Where Temple's bound loses for ¹Σ⁺, ³Σ⁺ and ³Π in He₃H⁵⁺ (line, R = 0.8 bohr)

Two electrons move in the continuum around fixed nuclei: He(1), He(2), He(3) and H lie on a line in that order, with spacing R, where R = 0.8. In atomic units Ĥ = h₁ + h₂ + 1/r₁₂, with h = −∇²/2 − 2/r_He(1) − 2/r_He(2) − 2/r_He(3) − 1/r_H. Energies omit the nuclear repulsion, 2/0.8 + 2·4/0.8 + 2/1.6 + 4/1.6 + 2/2.4 ≈ 17.083. The point group is C∞v, of whose rotations about the z axis only multiples of 45° are used to sort the states. In each of the sectors ¹Σ⁺ (totally symmetric), ³Σ⁺ and ³Π (transforming like x), the levels are E₀ ≤ E₁ ≤ …, with each multiplet counted once. How is a trial function's residual spread over kinetic energy, and what does weighting it gain?

Bounds are rounded outwards (lower ones and ρ down, upper ones up), and gaps and percentages come from the printed numbers. Gaps, w and w·m are rounded up, and shares of ‖r‖² down.

Certified lower bounds on the levels of h include −7.648 (1σ), −5.881 (2σ), −4.061 (3σ), −3.804 (1π), −2.928 (4σ) and −2.630 (2π). Their sums bound the levels of Ĥ, as the repulsion is positive. Bazley's projection, 1/r₁₂ ≥ (Q r₁₂ Q)⁻¹ with Q spanned by the pairs of 43 orbitals, restores part of it:

sector | some low configurations without repulsion | Bazley's E₀ ≥ | Bazley's E₁ ≥
¹Σ⁺ | (1σ)² −15.296, 1σ 2σ −13.529, (2σ)² −11.762 | −14.019 | −12.265
³Σ⁺ | 1σ 2σ −13.529, 1σ 3σ −11.709, 1σ 4σ −10.576 | −12.728 | −10.940
³Π | 1σ 1π −11.452, 1σ 2π −10.278, 2σ 1π −9.685 | −10.672 | −9.666

For a normalized ψ of K symmetrized correlated Gaussians, λ = ⟨Ĥ⟩ is an upper bound and r = (Ĥ − λ)ψ is the residual. If λ < ρ ≤ E₁, then (Ĥ − E₀)(Ĥ − ρ) ≥ 0, which gives Temple's E₀ ≥ λ − ‖r‖²/(ρ − λ). Even with half its kinetic energy, h is certified to stay above −10.2. So with T the electrons' kinetic energy and any s > 0, Ĥ + c ≥ (T + s)/2 for c = 20.4 + s/2. Dividing the product by Ĥ + c discounts the residual's short wavelengths, and gives the weighted bound E₀ ≥ λ − μ(ρ + c)/(ρ − λ) for a certified μ ≥ 2⟨r|(T + s)⁻¹|r⟩. Both norms are rounded up far enough to cover the rounding of λ.

Both norms come from m(t) = ⟨r|exp(−tT)|r⟩, in which kinetic energies above about 1/t are damped: ‖r‖² = m(0), and μ must be at least 2∫exp(−st)m(t)dt over t > 0. That integrand is convex, so trapezoids overestimate it, and any μ ≥ Σ w·m will do. The weight w is exp(−st) times the lengths of the intervals beside t, with 2/s for the unbounded one. Each sector's first table has m for several bases, and that sum for the largest, all rounded up. Its second compares some smaller bases' gaps with their error, estimated by the height δ of their λ above the best one.

¹Σ⁺ has ρ = −12.265, s = 5 and c = 22.9:

t | m, K = 16 | m, K = 64 | m, K = 256 | w | w·m
0 | 7.68 | 1.88 | 0.293 | 5.00×10⁻⁶ | 1.47×10⁻⁶
5×10⁻⁶ | not computed | not computed | 0.0324 | 2.00×10⁻⁵ | 6.48×10⁻⁷
2×10⁻⁵ | not computed | not computed | 0.0130 | 9.50×10⁻⁵ | 1.24×10⁻⁶
0.0001 | not computed | 0.345 | 0.00399 | 0.000480 | 1.92×10⁻⁶
0.0005 | 3.10 | 0.131 | 0.00125 | 0.00190 | 2.38×10⁻⁶
0.002 | 1.33 | 0.0468 | 0.000420 | 0.00941 | 3.96×10⁻⁶
0.01 | 0.383 | 0.0114 | 9.95×10⁻⁵ | 0.0457 | 4.55×10⁻⁶
0.05 | 0.0642 | 0.00154 | 1.17×10⁻⁵ | 0.148 | 1.74×10⁻⁶
0.2 | 0.00766 | 0.000140 | 1.18×10⁻⁶ | 0.203 | 2.40×10⁻⁷

The sum is at most 1.82×10⁻⁵. With μ = 1.82×10⁻⁵ and λ = −13.957396 the gap is 1.82×10⁻⁵·10.635/1.692396 ≤ 0.000115, against Temple's 0.293/1.692396 ≤ 0.174. So E₀ ∈ [−13.957511, −13.957396].

K | λ | δ | ‖r‖² | μ | Temple gap/δ | weighted gap/δ
2 | −13.382 | 0.575 | 16.3 | 0.735 | 25 | 12
4 | −13.737 | 0.220 | 15.5 | 0.389 | 48 | 13
8 | −13.879 | 0.0784 | 11.3 | 0.158 | 89 | 13
16 | −13.933 | 0.0244 | 7.68 | 0.0511 | 189 | 13
32 | −13.9525 | 0.00490 | 4.20 | 0.0117 | 508 | 15

³Σ⁺ has ρ = −10.94, s = 5 and c = 22.9:

t | m, K = 16 | m, K = 64 | m, K = 256 | w | w·m
0 | 7.49 | 2.01 | 0.309 | 5.00×10⁻⁶ | 1.55×10⁻⁶
5×10⁻⁶ | not computed | not computed | 0.0275 | 2.00×10⁻⁵ | 5.50×10⁻⁷
2×10⁻⁵ | not computed | not computed | 0.0109 | 9.50×10⁻⁵ | 1.04×10⁻⁶
0.0001 | not computed | 0.362 | 0.00378 | 0.000480 | 1.82×10⁻⁶
0.0005 | 3.00 | 0.109 | 0.00123 | 0.00190 | 2.34×10⁻⁶
0.002 | 1.28 | 0.0405 | 0.000444 | 0.00941 | 4.18×10⁻⁶
0.01 | 0.390 | 0.0118 | 0.000112 | 0.0457 | 5.12×10⁻⁶
0.05 | 0.0738 | 0.00158 | 1.29×10⁻⁵ | 0.148 | 1.91×10⁻⁶
0.2 | 0.00644 | 0.000117 | 1.19×10⁻⁶ | 0.203 | 2.42×10⁻⁷

The sum is at most 1.88×10⁻⁵. With μ = 1.88×10⁻⁵ and λ = −12.716267 the gap is 1.88×10⁻⁵·11.96/1.776267 ≤ 0.000127, against Temple's 0.309/1.776267 ≤ 0.174. So E₀ ∈ [−12.716394, −12.716267].

K | λ | δ | ‖r‖² | μ | Temple gap/δ | weighted gap/δ
2 | −12.101 | 0.615 | 16.2 | 0.756 | 23 | 13
4 | −12.433 | 0.283 | 15.3 | 0.410 | 36 | 12
8 | −12.616 | 0.100 | 12.1 | 0.188 | 72 | 13
16 | −12.690 | 0.0263 | 7.49 | 0.0518 | 163 | 13
32 | −12.7108 | 0.00547 | 4.26 | 0.0124 | 440 | 15

³Π has ρ = −9.666, s = 5 and c = 22.9 (its Gaussians also reach ³Φ, which Bazley's bound puts above −8.798):

t | m, K = 16 | m, K = 64 | m, K = 256 | w | w·m
0 | 3.29 | 1.19 | 0.202 | 2.00×10⁻⁵ | 4.04×10⁻⁶
2×10⁻⁵ | not computed | not computed | 0.0167 | 0.000100 | 1.67×10⁻⁶
0.0001 | not computed | 0.245 | 0.00659 | 0.000480 | 3.17×10⁻⁶
0.0005 | 1.09 | 0.0725 | 0.00264 | 0.00190 | 5.02×10⁻⁶
0.002 | 0.494 | 0.0281 | 0.00124 | 0.00941 | 1.17×10⁻⁵
0.01 | 0.205 | 0.00851 | 0.000417 | 0.0457 | 1.91×10⁻⁵
0.05 | 0.0532 | 0.00166 | 7.76×10⁻⁵ | 0.148 | 1.15×10⁻⁵
0.2 | 0.00760 | 0.000195 | 8.78×10⁻⁶ | 0.203 | 1.79×10⁻⁶

The sum is at most 5.80×10⁻⁵. With μ = 5.80×10⁻⁵ and λ = −10.660475 the gap is 5.80×10⁻⁵·13.234/0.994475 ≤ 0.000772, against Temple's 0.202/0.994475 ≤ 0.204. So E₀ ∈ [−10.661247, −10.660475].

K | λ | δ | ‖r‖² | μ | Temple gap/δ | weighted gap/δ
2 | −10.197 | 0.463 | 8.45 | 0.461 | 34 | 25
4 | −10.512 | 0.148 | 7.90 | 0.216 | 63 | 23
8 | −10.611 | 0.0495 | 5.83 | 0.0865 | 125 | 24
16 | −10.645 | 0.0155 | 3.29 | 0.0272 | 217 | 24
32 | −10.6575 | 0.00298 | 2.21 | 0.00632 | 748 | 28

At most 2.72 m(t) of ‖r‖² can lie at kinetic energies T < 1/t, so the rest lies higher. That share is shown for the largest basis, using a lower bound on its ‖r‖². The table also gives the factors by which the error and the two norms fall as K grows, and the enclosure's width relative to the ionization energy (the ion's ground energy, from a separate trial function, less this level's upper bound: −7.646 + 13.957 = 6.311 for ¹Σ⁺, −7.646 + 12.716 = 5.070 for ³Σ⁺, −7.646 + 10.660 = 3.014 for ³Π).

sector | share of ‖r‖² | K | δ falls by | μ by | ‖r‖² by | width | seconds for the largest basis
¹Σ⁺ | 1 − 2.72·0.0130/0.292 ≥ 87% at T > 50000 | 8 → 32 | 16 | 14 | 2.7 | 0.0018% | 34
³Σ⁺ | 1 − 2.72·0.0275/0.308 ≥ 75% at T > 200000 | 8 → 32 | 18 | 15 | 2.8 | 0.0025% | 38
³Π | 1 − 2.72·0.0167/0.201 ≥ 77% at T > 50000 | 8 → 32 | 17 | 14 | 2.6 | 0.026% | 44